A one-dimensional cluster ABC with contact forces

The real line holds one particle A of mass 4, one particle B of mass 4 and one particle C of mass 1. H = Σpᵢ²/2mᵢ + Σgᵢⱼδ(xᵢ − xⱼ) over three pairs (ħ = 1), where g(AB) = 0, g(AC) = −2 and g(BC) = −1. Is ABC stable, and where is the bottom E of its spectrum?

Decimal bounds, including those on the margin of stability, are rounded outwards (lower ones down, upper ones up). Percentages come from the printed bounds.

A pair of reduced mass μ has the cusp exp(−κ|x|), with κ = −μg: κ(AB) = 0 × 2 = 0, κ(AC) = 2 × 4/5 = 8/5 and κ(BC) = 1 × 4/5 = 4/5. So AC is bound at −½ × 8/5 × 2 = −8/5 and BC is bound at −½ × 4/5 × 1 = −2/5.

Hall–Post: the internal kinetic energy is the sum of the pairs' relative ones with weights (mᵢ + mⱼ)/9, and each weight divides that pair's energy. That gives E ≥ −(8/5)/(5/9) − (2/5)/(5/9) = −18/5 = −3.6000.

Barta: E is at least the least Hψ/ψ of any positive ψ. The product ψ of the three cusps cancels every δ, and decays in each gap at the rate a = Σκ of the pairs spanning it. With vᵢ = −∂ᵢ ln ψ/mᵢ, the three orderings up to reflection have
ordering | a | v | Hψ/ψ = −Σ½mv² | probability
ABC | 8/5, 12/5 | −2/5, −1/5, 12/5 | −8/25 − 2/25 − 72/25 = −82/25 | 1/6
ACB | 8/5, 4/5 | −2/5, 4/5, 1/5 | −8/25 − 8/25 − 2/25 = −18/25 | 1/2
BAC | 4/5, 12/5 | −1/5, −2/5, 12/5 | −2/25 − 8/25 − 72/25 = −82/25 | 1/3
The least value, in ABC and BAC, proves E ≥ −82/25 = −3.2800. The probabilities go as 1/Πa, and averaging gives E ≤ −2.

The v need not be a gradient. Squaring ∂ᵢ + mᵢvᵢ proves E ≥ −max Σ½mv² whenever the separation speeds of two neighbours, before and after their exchange, add up to at least −2g: 0 for AB, 4 for AC and 2 for BC. The optimum rounds to this, with v reversed and negated in mirror images.
ordering | v | Σ½mv²
ABC | −0.3, −0.22, 2.04 | 2.3576
ACB | −0.81, 0.85, 0.59 | 2.36965
BAC | −0.22, −0.3, 2.04 | 2.3576
In BAC, for instance, BA has −0.08 + 0.08 = 0 with ABC and AC has 2.34 + 1.66 = 4 with BCA. Hence E ≥ −2.36965.

For an upper bound, let the rate in a gap depend freely on the two groups that it separates: a = 2.2 for A–BC, 1.4 for B–AC and 2.2 for C–AB.
ordering | probability | v | Σ½mv² | contacts Σga
ABC | 0.2414 | −0.55, 0, 2.2 | 3.025 | −2.2
ACB | 0.3793 | −0.55, 0.8, 0.35 | 1.170 | −4.4 − 1.4 = −5.8
BAC | 0.3793 | −0.35, −0.2, 2.2 | 2.745 | −4.4
The unrounded entries give E ≤ −2.1848, and sums of 3, 8 and 24 such functions give −2.2132, −2.2269 and −2.2303 (0.67 s).

Against E ≤ −2.2303, relative gaps are 61% for Hall–Post, 47% for Barta and 5.9% for the unrounded v, whose bound is −2.3608 (8 ms). Uncertified, the optimum's multipliers (and the trial state) give probability 0.422 (0.395) to BAC, 0.268 (0.348) to ACB and 0.310 (0.257) to ABC, while ⟨δ⟩ is 0.73 (0.98) for AB, 1.73 (1.69) for AC and 1.27 (1.09) for BC.

Thresholds are −8/5 for B + AC, −2/5 for A + BC and 0 for C + AB. So ABC is stable, by at least 0.6303 and at most 0.7608, against B + AC.